Four estimates tested against bounds for the spin-1/2 XXZ model on an open ladder of four rungs

The bonds ⟨ij⟩ are 1–2, 1–3, 2–4, 3–4, 3–5, 4–6, 5–6, 5–7, 6–8, 7–8. H = Σ J [SᵢˣSⱼˣ + SᵢʸSⱼʸ + Δ SᵢᶻSⱼᶻ], in the sector whose total Sᶻ is N below its maximum. On which side of the lowest eigenvalue E₀ do the usual estimates from three moments of a state φ fall?
  (a) N = 2; J = 8 on 1–2, 3–5, 4–6, 7–8 and 4 elsewhere; Δ = 3; φ is built from a configuration of lowest energy
  (b) N = 2; J = 4; Δ = 1/2; φ is built from a configuration of lowest energy

Bounds are rounded outwards (lower ones down, upper ones up), while estimates and Ritz values are rounded to the nearest. Percentages come from the rounded numbers as printed.

(a) Turn sites 1, 4, 5 and 8 by π about z, which reverses the sign of the transverse terms (Marshall). No off-diagonal element is positive, so by Perron–Frobenius some ground state is nonnegative and has every symmetry. Up to the site permutations (1 2)(3 4)(5 6)(7 8) and (1 7)(2 8)(3 5)(4 6), the amplitudes (with their weights) are ψ₁ on ↓↓↑↑↑↑↑↑ (2), ψ₂ on ↓↑↓↑↑↑↑↑ (4), ψ₃ on ↓↑↑↓↑↑↑↑ (4), ψ₄ on ↓↑↑↑↓↑↑↑ (4), ψ₅ on ↓↑↑↑↑↓↑↑ (4), ψ₆ on ↓↑↑↑↑↑↓↑ (2), ψ₇ on ↓↑↑↑↑↑↑↓ (2), ψ₈ on ↑↑↓↓↑↑↑↑ (2), ψ₉ on ↑↑↓↑↓↑↑↑ (2), ψ₁₀ on ↑↑↓↑↑↓↑↑ (2). The weight w counts the configurations that share an amplitude. H is symmetric for the squared norm Σ wψ², and ⟨H⟩ = Σ wψ(Hψ)/Σ wψ². On the amplitudes, H acts as
  (Hψ)₁ = 30ψ₁ − 4ψ₃
  (Hψ)₂ = 12ψ₂ − 6ψ₃ − 4ψ₄
  (Hψ)₃ = −2ψ₁ − 6ψ₂ − 4ψ₅ − 2ψ₈
  (Hψ)₄ = −4ψ₂ − 6ψ₅ − 2ψ₆ − 2ψ₉
  (Hψ)₅ = −4ψ₃ − 6ψ₄ − 2ψ₇ − 2ψ₁₀
  (Hψ)₆ = −4ψ₄ + 6ψ₆ − 8ψ₇
  (Hψ)₇ = −4ψ₅ − 8ψ₆ + 6ψ₇
  (Hψ)₈ = −4ψ₃ + 6ψ₈ − 8ψ₁₀
  (Hψ)₉ = −4ψ₄ + 18ψ₉ − 4ψ₁₀
  (Hψ)₁₀ = −4ψ₅ − 8ψ₈ − 4ψ₉ − 6ψ₁₀

φ = (0, 0, 0, 0, 0, 0, 0, 0, 0, 1) has Hφ = (0, 0, 0, 0, −2, 0, 0, −8, −4, −6) and H²φ = (0, 0, 24, 20, 12, 0, 8, 0, −48, 124). Its means of H, H² and H³ are −12/2, 248/2, −1200/2, so its energy is η = −6, with variance σ² = 88 and third central moment κ = 1200. In the span of φ and Hφ, the Ritz values are η + y ± √(y² + σ²) with y = κ/(2σ²), here 9/11 ± √(5625/121 + 88) ≈ −10.779, 12.415, and φ's squared overlap with the lower state is p = [1 + y/√(y² + σ²)]/2 ≈ 0.794.

For any positive ψ, the lowest level is a weighted average of the entry-by-entry ratios Hψ/ψ, as the overlap of ψ with that nonnegative ground state shows. So the least ratio is a lower bound (Barta), while ⟨H⟩ is an upper bound. ψ = (2, 8, 17, 18, 25, 8, 9, 29, 10, 58) gives Hψ = (−8, −78, −210, −218, −310, −96, −110, −358, −124, −720), with ratios of about −4, −9.75, −12.35, −12.11, −12.4, −12, −12.22, −12.34, −12.4, −12.41. The least gives E₀ ≥ −360/29 ≥ −12.4138, and ⟨H⟩ = (−32 − 2496 − 14280 − 15696 − 31000 − 1536 − 1980 − 20764 − 2480 − 83520)/(8 + 256 + 1156 + 1296 + 2500 + 128 + 162 + 1682 + 200 + 6728) ≤ −12.3111.

Hence −12.4138 ≤ E₀ ≤ −12.3111, a gap of 1.6% of the trial energy's depth below the best unsymmetrized configuration (at −6). Numerically (uncertified) E₀ ≈ −12.3208, so the lower bound has 91% of the slack.

Set against that enclosure, the estimates from φ (with the Ritz values and p unrounded) are
  Weinstein, η − σ: −15.381, below E₀
  Temple, η − σ²/(β − η) with the upper Ritz value for β: −10.779, above E₀
  Davidson, which multiplies the lower Ritz value's gain on η by 2 − p: −11.763, above E₀
  connected moments, η − σ⁴/κ: −12.453, below E₀
Temple's formula has returned the lower Ritz value, an upper bound: it needs a β that is at most the second level.

(b) Now
  (Hψ)₁ = 3ψ₁ − 4ψ₃
  (Hψ)₂ = 2ψ₂ − 4ψ₃ − 2ψ₄
  (Hψ)₃ = −2ψ₁ − 4ψ₂ − 2ψ₅ − 2ψ₈
  (Hψ)₄ = −2ψ₂ − 4ψ₅ − 2ψ₆ − 2ψ₉
  (Hψ)₅ = −2ψ₃ − 4ψ₄ − 2ψ₇ − 2ψ₁₀
  (Hψ)₆ = −4ψ₄ + ψ₆ − 4ψ₇
  (Hψ)₇ = −4ψ₅ − 4ψ₆ + ψ₇
  (Hψ)₈ = −4ψ₃ + ψ₈ − 4ψ₁₀
  (Hψ)₉ = −4ψ₄ + ψ₉ − 4ψ₁₀
  (Hψ)₁₀ = −4ψ₅ − 4ψ₈ − 4ψ₉ − ψ₁₀

φ = (0, 0, 0, 0, 0, 0, 0, 0, 0, 1) has Hφ = (0, 0, 0, 0, −2, 0, 0, −4, −4, −1) and H²φ = (0, 0, 12, 16, 2, 0, 8, 0, 0, 41). Its means of H, H² and H³ are −2/2, 82/2, −98/2, so η = −1, with σ² = 40 and κ = 72. The Ritz values are −1/10 ± √(81/100 + 40) ≈ −6.488, 6.288, and p ≈ 0.570.

ψ = (10, 18, 28, 38, 43, 27, 29, 35, 39, 59) gives Hψ = (−82, −152, −248, −340, −384, −241, −251, −313, −349, −527), with ratios of about −8.2, −8.44, −8.86, −8.95, −8.93, −8.93, −8.66, −8.94, −8.95, −8.93. The least gives E₀ ≥ −349/39 ≥ −8.9488, and ⟨H⟩ = (−1640 − 10944 − 27776 − 51680 − 66048 − 13014 − 14558 − 21910 − 27222 − 62186)/(200 + 1296 + 3136 + 5776 + 7396 + 1458 + 1682 + 2450 + 3042 + 6962) ≤ −8.8920.

Hence −8.9488 ≤ E₀ ≤ −8.8920, a gap of 0.72% of the trial energy's depth below the best unsymmetrized configuration (at −1). Numerically E₀ ≈ −8.8940, so the lower bound has 96% of the slack.

Set against that enclosure, the estimates from φ (with the Ritz values and p unrounded) are
  Weinstein: −7.325, above E₀
  Temple: −6.488, above E₀
  Davidson: −8.846, above E₀
  connected moments: −23.222, below E₀
Weinstein's interval η ± σ always holds some level, but here not the lowest.